Three electrons on a ring with a barrier

Three electrons (ħ = m = 1) move in the continuum on a ring of circumference 8, with −4 ≤ x ≤ 4, in the potential v(x) = 2χ[−0.5, 0.5], where χ is 1 on its interval and 0 elsewhere. They have the softened Coulomb repulsion w(r) = 2/√(r² + 0.25) along the chord r = (8/π)|sin(πΔx/8)|. E is the lowest doublet without flux. What does a flux Φ of half a quantum do?

Bounds, including those on w and one-electron levels, are rounded outwards (lower ones down, upper ones up). Gaps come from the printed numbers.

The lowest one-electron levels are:
Φ | orbital | free wavenumber | energy to first order in v | certified at least
0 | 1 | 0 | 0 + 0.250 | 0.071
0 | 2, 3 | ±(1/4)π | 0.308 + 0.250 ± 0.225 | 0.327, 0.629
0 | 4, 5 | ±(1/2)π | 1.234 + 0.250 ± 0.159 | 1.305, 1.693
½ | 1, 2 | ±(1/8)π | 0.077 + 0.250 ± 0.244 | 0.081, 0.283
½ | 3, 4 | ±(3/8)π | 0.694 + 0.250 ± 0.196 | 0.735, 1.102
Dropping w gives E ≥ 2 × 0.071 + 0.327 = 0.469, and w ≥ w(8/π) ≥ 0.770 for each of three pairs raises that to 2.779.

A preliminary trial state gives E ≤ 4.03. Bazley's inequality w ≥ P[P(w + c)⁻¹P]⁻¹P − c holds for any projection P and shift c > 0. If P keeps the orbital products with energy under the cutoff 4.03 + 3c, all others stay at or above 4.03, and a finite matrix gives the bound. Projected singly, the pairs in the orbitals (1,1,2), even or odd under exchange, would trade means for harmonic means:
pair | number | ⟨w⟩ | 1/⟨1/(w + 0.5)⟩ − 0.5
(1,1) even | 1 | 1.735 | 1.400
(1,2) odd | 1.5 | 1.520 − 0.549 ≈ 0.971 | 0.927
(1,2) even | 0.5 | 1.520 + 0.549 ≈ 2.069 | 1.713
First order is about 0.469 + 1.735 + 1.5 × 0.971 + 0.5 × 2.069 ≈ 4.695. The cutoff 5.53 keeps 82 doublets and gives 4.022. The best trial state's main configurations in the first eight orbitals have these uncertified weights.
orbitals | energy | in that matrix's lowest state | in the best trial state
(1,1,2) | 2 × 0.071 + 0.327 = 0.469 | 0.6298 | 0.6255
(1,2,3) | 0.071 + 0.327 + 0.629 = 1.027 | 0.1495 | 0.1500
(2,3,3) | 0.327 + 2 × 0.629 = 1.585 | 0.0934 | 0.0943
(1,1,4) | 2 × 0.071 + 1.305 = 1.447 | 0.0435 | 0.0438
(1,3,4) | 0.071 + 0.629 + 1.305 = 2.005 | 0.0297 | 0.0301
(1,2,5) | 0.071 + 0.327 + 1.693 = 2.091 | 0.0236 | 0.0240
(2,3,5) | 0.327 + 0.629 + 1.693 = 2.649 | 0.0079 | 0.0083
all others | – | 0.0226 | 0.0240

Rayleigh–Ritz gives upper bounds, and gaps are relative to w's effect, 3.56.
c | cutoff | states | lower | upper | gap | time
0.5 | 5.53 | 82 | 4.0229 | 4.0270 | 0.12% | 40 ms
2 | 10.03 | 236 | 4.02503 | 4.02591 | 0.025% | 60 ms
5 | 19.03 | 634 | 4.02551 | 4.02568 | 0.0048% | 0.23 s
10 | 34.03 | 1563 | 4.025594 | 4.025644 | 0.0014% | 1.6 s
So 4.025594 ≤ E ≤ 4.025644. The trial state has ⟨Σw⟩ ≈ 3.16 and largest natural occupations 1.590, 0.980, 0.373, 0.038.

The same method encloses the other states.
state | bound without w | main orbitals and weight | lower | upper | minus E
lowest quartet at Φ = 0 | 1.027 | (1,2,3), 96% | 4.092688 | 4.092739 | [0.067044, 0.067145]
lowest doublet at Φ = ½ | 0.445 | (1,1,2), 63% | 3.998351 | 3.998404 | [−0.027293, −0.027190]
lowest quartet at Φ = ½ | 1.099 | (1,2,3), 95% | 4.158526 | 4.158568 | [0.132882, 0.132974]
The flux lowers the ground state by between 0.027190 and 0.027293. The ground state is a doublet at both fluxes.

Other repulsions give:
w | ground state at Φ = 0 | at Φ = ½ | shift
0.2/√(r² + 0.25) | doublet [0.88232, 0.88239] | doublet [0.85928, 0.85935] | [−0.02311, −0.02297]
0.5/√(r² + 0.25) | doublet [1.46790, 1.46803] | doublet [1.44473, 1.44486] | [−0.02330, −0.02304]
1/√(r² + 0.25) | doublet [2.37491, 2.37512] | doublet [2.35061, 2.35081] | [−0.02451, −0.02410]
3/√(r² + 0.25) | doublet [5.56628, 5.56645] | doublet [5.53794, 5.53814] | [−0.02851, −0.02814]